A renormalized lower bound for the spin-½ XXZ chain

Each site n ∈ ℤ has a spin Sₙ of length ½ (ħ = 1), and

H = Σₙ [SˣₙSˣₙ₊₁ + SʸₙSʸₙ₊₁ + 2 SᶻₙSᶻₙ₊₁].

Bound the ground-state energy per site, e, by consistent marginals that a matrix-product tensor compresses.

Bounds are rounded outwards (lower ones down, upper ones up). Gaps come from the printed numbers.

Turning every second spin by π about y makes the summand −SˣₙSˣₙ₊₁ + SʸₙSʸₙ₊₁ − 2 SᶻₙSᶻₙ₊₁, and all below is in that frame. Take the matrix-product state with A(↑) = [[2, 0], [0, 0]] and A(↓) = [[0, −1], [−1, 0]]. On the entries 11, 12, 22 of a symmetric M, its transfer map M → ΣAMAᵀ is [[4, 0, 1], [0, 1, 0], [1, 0, 0]], with leading eigenvalue 2 + √5 ≈ 4.24. Contracting with the fixed point [[0.809, 0], [0, 0.191]] (shown rounded) on both sides gives ⟨SˣₙSˣₙ₊₁⟩ = 0.10557, ⟨SʸₙSʸₙ₊₁⟩ = −0.10557 and ⟨SᶻₙSᶻₙ₊₁⟩ = 0.20015, so e ≤ −0.6114. Bond dimension χ = 48 gives e ≤ −0.6172. The best product state found has −0.5000, which puts the correlation energy at about 0.1172. Gaps to −0.6172, in brackets below, are fractions of that.

Minimizing the energy over density matrices of a window whose left and right marginals agree gives e ≥ −1.00001 on 2 sites (327%), −0.684 on 3 (57%), −0.684 on 4 (57%), −0.643 on 5 (22%), −0.643 on 6 (22%), −0.630 on 7 (11%) and −0.630 on 8 (11%), the last in 8 s.

Beyond six sites, keep only ω = (1⊗W⊗1)ρ(1⊗W⊗1)ᵀ, of side 4χ², where W sends the inner spins to the product of their matrices: ↑↑ → [[4, 0], [0, 0]], ↑↓ → [[0, −2], [0, 0]], ↓↑ → [[0, 0], [−2, 0]], ↓↓ → [[1, 0], [0, 1]], and so on. If R and L multiply in one more spin's matrix on the right and on the left, the next length's ω′ ⪰ 0 has tr_right ω′ = (1⊗R)ω(1⊗R)ᵀ and tr_left ω′ = (L⊗1)ω(L⊗1)ᵀ. The state is also averaged over the rotation by π about z and the rotation by π about x, which the six-site ρ must respect. The true state meets all these conditions whatever the tensor, so each entry below is a lower bound on e. A column ends when it stalls, closes the gap or reaches a preset length.

sites | side of ρ | the tensor above | a χ = 3 tensor with energy −0.6161 | a χ = 4 tensor with energy −0.6168
8 | 256 | −0.630 (11%), 0.08 s | −0.630 (11%), 0.2 s | −0.630 (11%), 2 s
12 | 4096 | −0.6263 (7.8%), 0.2 s | −0.6220 (4.1%), 0.7 s | −0.6218 (3.9%), 8 s
16 | 65536 | −0.6262 (7.7%), 0.2 s | −0.6200 (2.4%), 1 s | −0.6194 (1.9%), 14 s
24 | 2²⁴ | not run | −0.6192 (1.7%), 3 s | −0.6183 (0.94%), 27 s
32 | 2³² | not run | −0.6191 (1.6%), 4 s | not run

Compression leaves a gap of 0.0011 at best in this table, 12 times smaller than the 0.0128 of eight full sites. A random χ = 2 tensor gives −0.6245 (6.2%) on 12 sites, which beats the tensor above there. Altogether −0.6183 ≤ e ≤ −0.6172. The lower bound comes from the table's entry for 24 sites and χ = 4, and the upper from the state with χ = 48, by separate certificates that are not printed.

uncertified mean, in the turned frame | optimum on 24 sites, χ = 4 | a trial state of large χ
SˣₙSˣₙ₊₁ | 0.1119 | 0.1095
SʸₙSʸₙ₊₁ | −0.1119 | −0.1095
SᶻₙSᶻₙ₊₁ | 0.1972 | 0.1991